Building the Kantorovich potential of four electrons on 8 sites of a triangular lattice

A finite lattice model has four electrons, at most two per site. Along two unit vectors at 60°, the sites are A (3,0), B (4,0), C (5,0), D (3,1), E (4,1), F (0,3), G (1,3), H (2,3). The softened Coulomb pair energy 120/√(r² + 1) is rounded to w = 85, 60, 54, 42, 38, 33, 32, 27 at squared distances r² = 1, 3, 4, 7, 9, 12, 13, 19. A pair on one site has w = 120. The mean occupations are ρ = A 0.4, B 0.5, C 0.7, D 0.5, E 0.6, F 0.3, G 0.4, H 0.6. A plan is a mixture of configurations (lists of occupied sites) with these means, and V is the least mean repulsion of any plan. No quantum state with these occupations has less.

The pair energies are
    A   B   C   D   E   F   G   H
A 120  85  54  85  60  38  42  42
B     120  85  85  85  32  38  42
C         120  60  85  27  32  38
D             120  85  42  54  60
E                 120  33  42  54
F                     120  85  54
G                         120  85
H                             120

Given any potential u on the sites, call a configuration's repulsion minus its sum of u its net energy. If c is the lowest of the 266 net energies, averaging gives V ≥ c + Σ u_i ρ_i. Start from u = 0. The lowest configuration is ACFH, so V ≥ c = 54 + 38 + 42 + 27 + 38 + 54 = 253.

If every lowest configuration has at most k electrons in a set S, but ρ(S) > k, raising u on S by δ gains δ(ρ(S) − k), until a fuller configuration ties. Each step scans many sets for an S with a large gain. It lists the configurations that are lowest, then one that ties with them soonest and its present net energy.
1. S = BCDEG has ρ = 2.7 but gets 1 from ACFH. BCFG has 3 there, at 299, so δ = 46/2 = 23. Now u = (0, 23, 23, 23, 23, 0, 23, 0), c = 230, V ≥ 292.1.
2. S = ABCDEH has ρ = 3.3 but gets at most 3 from ACFH, BCFG. ACEH has 4 there, at 333 − 23 − 23 = 287, so δ = 57. Now u = (57, 80, 80, 80, 80, 0, 23, 57), c = 59, V ≥ 309.2.
3. S = BDEG has ρ = 2 but gets at most 1 from ACEH, ACFH. BCDH has 2 there, at 370 − 80 − 80 − 80 − 57 = 73, so δ = 14. Now u = (57, 94, 80, 94, 94, 0, 37, 57), c = 45, V ≥ 323.2.
4. S = ABDEF has ρ = 2.3 but gets 2 from ACEH, BCDH. BEFH has 3 there, at 300 − 94 − 94 − 57 = 55, so δ = 10. Now u = (67, 104, 80, 104, 104, 10, 37, 57), c = 25, V ≥ 326.2.
5. S = ADFG has ρ = 1.6 but gets 1 from ACEH, BCDH, BEFH. ACEG has 2 there, at 315 − 67 − 80 − 104 − 37 = 27, so δ = 2. Now u = (69, 104, 80, 106, 104, 12, 39, 57), c = 23, V ≥ 327.4.
6. S = DE has ρ = 1.1 but gets 1 from ACEG, ACEH, BCDH, BEFH. CDEG has 2 there, at 358 − 80 − 106 − 104 − 39 = 29, so δ = 6. Now u = (69, 104, 80, 112, 110, 12, 39, 57), c = 17, V ≥ 328.
7. S = ADFGH has ρ = 2.2 but gets 2 from ACEG, ACEH, BCDH, BEFH, CDEG. CDFH has 3 there, at 281 − 80 − 112 − 12 − 57 = 20, so δ = 3. Now u = (72, 104, 80, 115, 110, 15, 42, 60), c = 11, V ≥ 328.6.
8. S = ABDFG has ρ = 2.1 but gets at most 2 from ACEG, ACEH, BCDH, BEFH, CDEG, CDFH. BCDG has 3 there, at 354 − 104 − 80 − 115 − 42 = 13, so δ = 2. Now u = (74, 106, 80, 117, 110, 17, 44, 60), c = 7, V ≥ 328.8.
9. S = ADEH has ρ = 2.1 but gets at most 2 from ACEG, BCDG, BCDH, BEFH, CDEG, CDFH. ACDH has 3 there, at 339 − 74 − 80 − 117 − 60 = 8, so δ = 1. Now u = (75, 106, 80, 118, 111, 17, 44, 61), c = 5, V ≥ 328.9.
10. S = ABDFG has ρ = 2.1 but gets 2 from ACDH, ACEG, BCDH, BEFH, CDEG, CDFH. BCDG has 3 there, at 354 − 106 − 80 − 118 − 44 = 6, so δ = 1. Now u = (76, 107, 80, 119, 111, 18, 45, 61), c = 3, V ≥ 329.

The lowest configurations can now be mixed into ρ, and such a plan attains the bound:
probability | configuration | repulsion | sum of u
0.3 | BEFH | 85 + 32 + 42 + 33 + 54 + 54 = 300 | 297
0.2 | ACDH | 54 + 85 + 42 + 60 + 38 + 60 = 339 | 336
0.2 | ACEG | 54 + 60 + 42 + 85 + 32 + 42 = 315 | 312
0.1 | BCDG | 85 + 85 + 38 + 60 + 32 + 54 = 354 | 351
0.1 | BCDH | 85 + 85 + 42 + 60 + 38 + 60 = 370 | 367
0.1 | CDEG | 60 + 85 + 32 + 85 + 54 + 42 = 358 | 355
Hence V = 0.3·300 + 0.2·339 + 0.2·315 + 0.1·354 + 0.1·370 + 0.1·358 = 329, which is 208.25 below the mean field, ½Σ_ij w_ij ρ_i ρ_j = 537.25. Relative to that 208.25, the gap was 36% initially, 9.5% after step 2, 0.77% after step 5, 0.096% after step 8 and 0.048% after step 9.